Valence bonds for a Heisenberg magnet on a graph of six sites and nine bonds

Site i has spin sᵢ and spin vector Sᵢ (ħ = 1). Enclose the lowest level E₀ of total spin 0, for
  (a) H = 3S₁·S₂ + 3S₁·S₃ + 3S₁·S₄ + 4S₂·S₄ + 3S₂·S₅ + 4S₃·S₄ + 3S₃·S₅ + 4S₄·S₆ + S₅·S₆, with all spins 1/2
  (b) H = 2S₁·S₂ + 2S₁·S₃ − S₁·S₄ + 3S₂·S₄ − S₂·S₅ + 3S₃·S₄ − S₃·S₅ + 3S₄·S₆ + 2S₅·S₆, with all spins 1/2
  (c) H = 2S₁·S₂ + 2S₁·S₃ + S₁·S₄ + 2S₂·S₄ + S₂·S₅ + 2S₃·S₄ + S₃·S₅ + 3S₄·S₆ + S₅·S₆, with all spins 1/2

Bounds, including those on percentages, are rounded outwards (lower ones down, upper ones up). Percentages come from the rounded numbers as printed.

(a) Let (i j) be the singlet ↑ᵢ↓ⱼ − ↓ᵢ↑ⱼ. A basis is a = (1 2)(3 4)(5 6), b = (1 6)(2 3)(4 5), c = (1 2)(3 6)(4 5), d = (1 4)(2 3)(5 6), e = (1 6)(2 5)(3 4). The operator Tᵢⱼ = ½ − 2Sᵢ·Sⱼ is 1 minus the swap, and crossed bonds reduce by (1 3)(2 4) = (1 2)(3 4) + (1 4)(2 3). It turns a, b, c, d, e into
  T₁₂: 2a, −c, 2c, −a, −a
  T₁₃: a + d, b + c, b + c, a + d, −a − b − c − d
  T₁₄: −d, −d, a + b + c + d + e, 2d, a + b + c + d + e
  T₂₄: a + d, b + e, −a − b − d − e, a + d, b + e
  T₂₅: −e, −e, a + b + c + d + e, a + b + c + d + e, 2e
  T₃₄: 2a, −e, −a, −a, 2e
  T₃₅: a + c, b + e, a + c, −a − b − c − e, b + e
  T₄₆: a + c, b + d, a + c, b + d, −a − b − c − d
  T₅₆: 2a, −d, −a, 2d, −a
Here H = 7 + K/2 with K = −3T₁₂ − 3T₁₃ − 3T₁₄ − 4T₂₄ − 3T₂₅ − 4T₃₄ − 3T₃₅ − 4T₄₆ − T₅₆, and
  Ka = −30a − 7c − 4d + 3e
  Kb = −14b
  Kc = −4a − 5b − 22c − 2d − 2e
  Kd = −4b − 22d
  Ke = 8a − 3b + 4c + 4d − 24e

The characteristic polynomial is x⁵ + 112x⁴ + 4908x³ + 105328x² + 1107488x + 4563328 = (x + 14)(x + 22)(x³ + 76x² + 1864x + 14816). At x = −33.96 − u, x³ + 76x² + 1864x + 14816 is −(u³ + 25.88u² + 161.9248u + 1.48…), which has no zero for u ≥ 0, and at x = −33.95 it has the other sign, about 0.14. The factor x + 22 vanishes at −22 and x + 14 vanishes at −14. So the lowest root lies between −33.96 and −33.95. Hence −9.98 ≤ E₀ ≤ −9.975. The best single pairing, (1 2)(3 5)(4 6), has −15/2, so resonance supplies between 24% and 25% of E₀.

(b) Here H = 3 + K/2 with K = −2T₁₂ − 2T₁₃ + T₁₄ − 3T₂₄ + T₂₅ − 3T₃₄ + T₃₅ − 3T₄₆ − 2T₅₆, and
  Ka = −21a − 2c − 6d − e
  Kb = −7b − 2d
  Kc = 8a + 3b − 6c + 5d + 5e
  Kd = −3b − 9d
  Ke = 10a + 4b + 6c + 6d − 5e

The characteristic polynomial is x⁵ + 48x⁴ + 826x³ + 6224x² + 19257x + 16416 = (x² + 16x + 57)(x³ + 32x² + 257x + 288). At x = −19.7 − u, x³ + 32x² + 257x + 288 is −(u³ + 27.1u² + 160.47u + 1.393), and at x = −19.69 it is about 0.21. The factor x² + 16x + 57 first vanishes at −8 − √7 ≈ −10.65. So the lowest root lies between −19.7 and −19.69. Hence −6.85 ≤ E₀ ≤ −6.845. The best single pairing, (1 2)(3 4)(5 6), has −21/4, so resonance supplies between 23% and 24% of E₀.

(c) Here H = 15/4 + K/2 with K = −2T₁₂ − 2T₁₃ − T₁₄ − 2T₂₄ − T₂₅ − 2T₃₄ − T₃₅ − 3T₄₆ − T₅₆, and
  Ka = −18a − 4c − 3d + e
  Kb = −8b − d
  Kc = −a − 2b − 12c
  Kd = −3b − 12d
  Ke = 7a + b + 4c + 4d − 10e

The characteristic polynomial is x⁵ + 60x⁴ + 1398x³ + 15860x² + 87765x + 189720 = (x² + 20x + 93)(x³ + 40x² + 505x + 2040). At x = −19.36 − u, x³ + 40x² + 505x + 2040 is −(u³ + 18.08u² + 80.6288u + 0.729…), and at x = −19.35 it is about 0.075. The factor x² + 20x + 93 first vanishes at −10 − √7 ≈ −12.65. So the lowest root lies between −19.36 and −19.35. Hence −5.93 ≤ E₀ ≤ −5.925. The best single pairing, (1 2)(3 5)(4 6), has −9/2, so resonance supplies between 24% and 25% of E₀.